Chiral Rabi model with a cross-Kerr term: lowest level of a sector

A doublet (σz = ±1, σ₊ = σ₋† = |↑⟩⟨↓|) couples to untruncated oscillators a and b. In units of a's quantum,
H = a†a + b†b + 0.25a†a b†b + 0.8(aσ₊ + a†σ₋) + 0.8(b†σ₊ + bσ₋).
Enclose the lowest energy E among the states that H connects to |0,1,↓⟩ (no quanta in a, one in b).

Bounds are rounded outwards (lower ones down, upper ones up). Gaps, misses and percentage errors come from the printed numbers.

aσ₊ annihilates |0,1,↓⟩, and b†σ₊ and a†σ₋ alternately generate |0,1,↓⟩, |0,2,↑⟩, |1,2,↓⟩, |1,3,↑⟩, |2,3,↓⟩, …. In this chain d(n) = ⟨n|H|n⟩ and β(n) = ⟨n−1|H|n⟩², counting sites from 0.
|j,j+1,↓⟩: d(2j) = j + (j+1) + 0.25j(j+1) = 0.25j² + 2.25j + 1, β(2j) = 0.64j.
|j,j+2,↑⟩: d(2j+1) = j + (j+2) + 0.25j(j+2) = 0.25j² + 2.5j + 2, β(2j+1) = 0.64(j+2).
Thus d = 1, 2, 3.5, 4.75, 6.5, 8, 10, 11.75, … and β = 0, 1.28, 0.64, 1.92, 1.28, 2.56, 1.92, 3.2, ….

For any weight q > 0, a link can lower the energy by at most qψ(n)² + (β/q)ψ(n−1)², by a completed square. So H ≥ diag R, with R(n) = d(n) − q(n) − β(n+1)/q(n+1) and q(0) = 0. The weights q(2j) = 2.5j and q(2j+1) = 0.8(j+2) give
R(2j) = 0.25j² + 2.25j + 1 − 2.5j − 0.8 = 0.25j² − 0.25j + 0.2,
R(2j+1) = 0.25j² + 2.5j + 2 − 0.8(j+2) − 0.256 = 0.25j² + 1.7j + 0.144.
So R = 0.2, 0.144, 0.2, 2.094, 0.7, … and E ≥ R(1) = 0.144.

Now keep sites 0 to 4 exact. For the tail, q(2j) = 2.5j and q(2j+1) = 1.25(j+2) give
R(2j) = 0.25j² + 2.25j + 1 − 2.5j − 0.512 = 0.25j² − 0.25j + 0.488,
R(2j+1) = 0.25j² + 2.5j + 2 − 1.25(j+2) − 0.256 = 0.25j² + 1.25j − 0.756.
Beyond site 4, R(n) ≥ R(6) = 1.988 ≥ x = 0.191, so there the pivots of H − x, eliminated inwards by p(n) = d(n) − x − β(n+1)/p(n+1), are at least q(n). From q(5) = 5, rounding down:
p(4): 6.309 − 2.56/5 → 5.797
p(3): 4.559 − 1.28/5.797 → 4.338
p(2): 3.309 − 1.92/4.338 → 2.866
p(1): 1.809 − 0.64/2.866 → 1.585
p(0): 0.809 − 1.28/1.585 → 0.001
All are positive, so E ≥ 0.191. The state ψ = (20, −14, 4, −1) has Σψ² = 613 and Σdψ² = 400 + 392 + 56 + 4.75 = 852.75, and the links subtract 2(280√1.28 + 56√0.64 + 4√1.92) ≥ 734.25, so ⟨H⟩ ≤ (852.75 − 734.25)/613 ≤ 0.194.

The coupling lowers the level by S = d(0) − E ≈ 0.808. Each row is a separate certificate, whose pivots keep more digits than the worked ones.
last site kept | lower (pivots) | upper (chain cut there) | gap/S | time
1 | 0.181 | 0.264 | 0.10 | 2 ms
2 | 0.190 | 0.202 | 0.015 | 2 ms
3 | 0.19206 | 0.19271 | 8.0e-4 | 2 ms
4 | 0.192157 | 0.192205 | 5.9e-5 | 2 ms
5 | 0.1921743 | 0.1921754 | 1.4e-6 | 2 ms
6 | 0.192174533 | 0.192174579 | 5.7e-8 | 2 ms

The bound 0.144 misses by 6.0% of S, of which 88% is ⟨R⟩ − R(1) and 12% the dropped squares. Uncertified, ⟨a†a⟩ ≈ 0.0284, ⟨b†b⟩ ≈ 1.36 and ⟨σz⟩ ≈ −0.339.

Second-order perturbation theory about site 0 gives 1 − 1.28/1 ≈ −0.280, which is too low by 58% of S. Fourth order adds (1.28/1²)(1.28/1 − 0.64/2.5) ≈ 1.311, and the sum, 1.031, is too high by 104% of S.

With the couplings scaled by λ, new round weights, and the miss and S taken from each row's upper bound:
λ | bound from the least R | E | its miss/S
0.25 | 0.92000 | [0.92451, 0.92452] | 6.0%
0.5 | 0.6860 | [0.7344, 0.7345] | 18%
1.5 | −0.576 | [−0.454, −0.453] | 8.5%
2 | −1.524 | [−1.169, −1.168] | 16%
3 | −3.120 | [−2.783, −2.782] | 8.9%